Free energy of the spin-½ Heisenberg ferromagnet on the Cairo pentagonal lattice at T = 5

The infinite Cairo pentagonal lattice has sites A to F in each cell (x,y). The bonds are A–B, A–C, A–E(0,−1), B–C(1,0), B–D, B–F(0,−1), C–E, D–E, D–F, E–F(−1,0) and their translates, where a bare letter means cell 0. Each site has Pauli matrices σ = (X, Y, Z), and H is the sum of −σᵢ·σⱼ over bonds. Bound f = −T ln tr e^(−H/T) per site.

Bounds are rounded outwards (lower ones down, upper ones up). Gaps and their scale Δ come from the printed numbers, and Δ is rounded up.

Cover the lattice with copies of a tile of N sites. The product of their Gibbs states gives Nf ≤ −T ln tr e^(−H_tile/T) + ⟨cut bonds⟩ (Gibbs–Bogoliubov). For a lower bound, put bonds related by H's symmetries in one class, and divide each coupling in the tile by the share of its class that the tiles keep. H is then the mean of that tiling's symmetric images, and as f is concave in H, Nf is at least the scaled tile's free energy.

The tile 1 = F(−1,0), 2 = A, 3 = B, 4 = C, 5 = D, 6 = E has these levels.
total spin 0: 2 − 2√5, 0, 4, 2 + 2√5, 10
total spin 1: −2.723, −2.704, −2, 0.831, 1.665, 3.336, 4, 7.058, 8.536
total spin 2: −1 − √13, −1 − √5, −2, −1 + √5, −1 + √13
total spin 3: −6
With them unrounded, the trace is 7e^(6/5) + 5e^(0.92) + 5e^(0.65) + 3e^(0.54) + 3e^(0.54) + … ≈ 86.84, and the cut bonds average zero, so f ≤ −3.7200. Scaling 2–3, 3–5, 1–6, 4–6, 5–6 by 8/5 and 2–4 by 2 makes the trace 7e^(2) + 5e^(1.54) + 5e^(1.11) + 3e^(0.94) + 3e^(0.87) + … ≈ 135.875, so f ≥ −4.0932.

These are the bounds from the most compact tiles found, with times that leave out that search.
N | bonds kept | f ≥ | f ≤ | time
6 | 6 of 10 | −4.0932 | −3.7200 | 0.02 s
12 | 14 of 20 | −4.0205 | −3.7607 | 3 s

Now order the sites by y, then x, then letter. Give each a shield, a few earlier sites, and let h be its bonds to earlier sites. By strong subadditivity, f is at least the mean over sites of ⟨h⟩ − T[S(site and shield) − S(shield)]. Each term alone is at least −T ln λmax(R), where R is e^(−h/T) traced over the site.
A has the earlier neighbour E(0,−1), and R = 2.107. Its shield then grows by F(0,−1), B(−1,0), F(−1,0), E(1,−1).
B has the earlier neighbours A, F(0,−1), and R has eigenvalues 2.000, 2.289 (×3). Its shield then grows by F(−1,0), E(1,−1), F(1,−1).
C has the earlier neighbours A, B(−1,0), and R has eigenvalues 2.000, 2.289 (×3). Its shield then grows by F(−1,0), B, E(−1,0).
D has the earlier neighbour B, and R = 2.107. Its shield then grows by F(−1,0), C, F(1,−1), E(1,−1).
E has the earlier neighbours D, C, F(−1,0), and R has eigenvalues 2.107 (×4), 2.554 (×4). Its shield then grows by E(−1,0), B.
F has the earlier neighbour D, and R = 2.107. Its shield then grows by E, B, F(1,−1), E(1,−1).
So −(5/6) ln(2.107 × 2.289 × 2.289 × 2.107 × 2.554 × 2.107) gives f ≥ −4.03. The Markov entropy decomposition instead minimizes that mean over density matrices that agree wherever their images under H's symmetries overlap, with shields grown to k sites. Its gap to the best tiling's f ≤ −3.7607 is given relative to Δ = 0.426, the most that the best lower bound lets f lie below −T ln 2.
k | unknown averages | f ≥ | gap/Δ | time
1 | 9 | −4.0069 | 58% | 0.4 s
2 | 10 | −3.9073 | 34% | 0.3 s
3 | 33 | −3.8966 | 32% | 0.5 s
4 | 137 | −3.8927 | 31% | 1 s
5 | 540 | −3.8917 | 31% | 5 s

These are some uncertified averages in the density matrices that attain those bounds, with a dash where none of them holds the sites.
average | k = 1 | k = 2 | k = 5
⟨XX⟩ on A, B | 0.197 | 0.167 | 0.155
⟨XX⟩ on A, C | 0.189 | 0.164 | 0.155
⟨ZZ⟩ on A, F(0,−1) | 0.333 | 0.095 | 0.037
⟨ZZ⟩ on E(0,−1), F(0,−1) | 0.332 | 0.078 | 0.037
⟨ZZ⟩ on D, F(−1,0) | 0.333 | 0.074 | 0.033
⟨ZZ⟩ on B, F(−1,0) | – | 0.210 | 0.008

For comparison, the high-temperature series −T ln 2 − (5/2)T⁻¹ + (5/3)T⁻² + (53/12)T⁻³ is no bound. It is set beside the bounds on f here.
T | k = 4 ≥ | tiles ≤ | series
20 | −13.984 | −13.947 | −13.983
10 | −7.164 | −7.093 | −7.160
5 | −3.893 | −3.760 | −3.864
5/2 | −2.455 | −2.220 | −2.184
5/4 | −1.936 | −1.571 | 0.462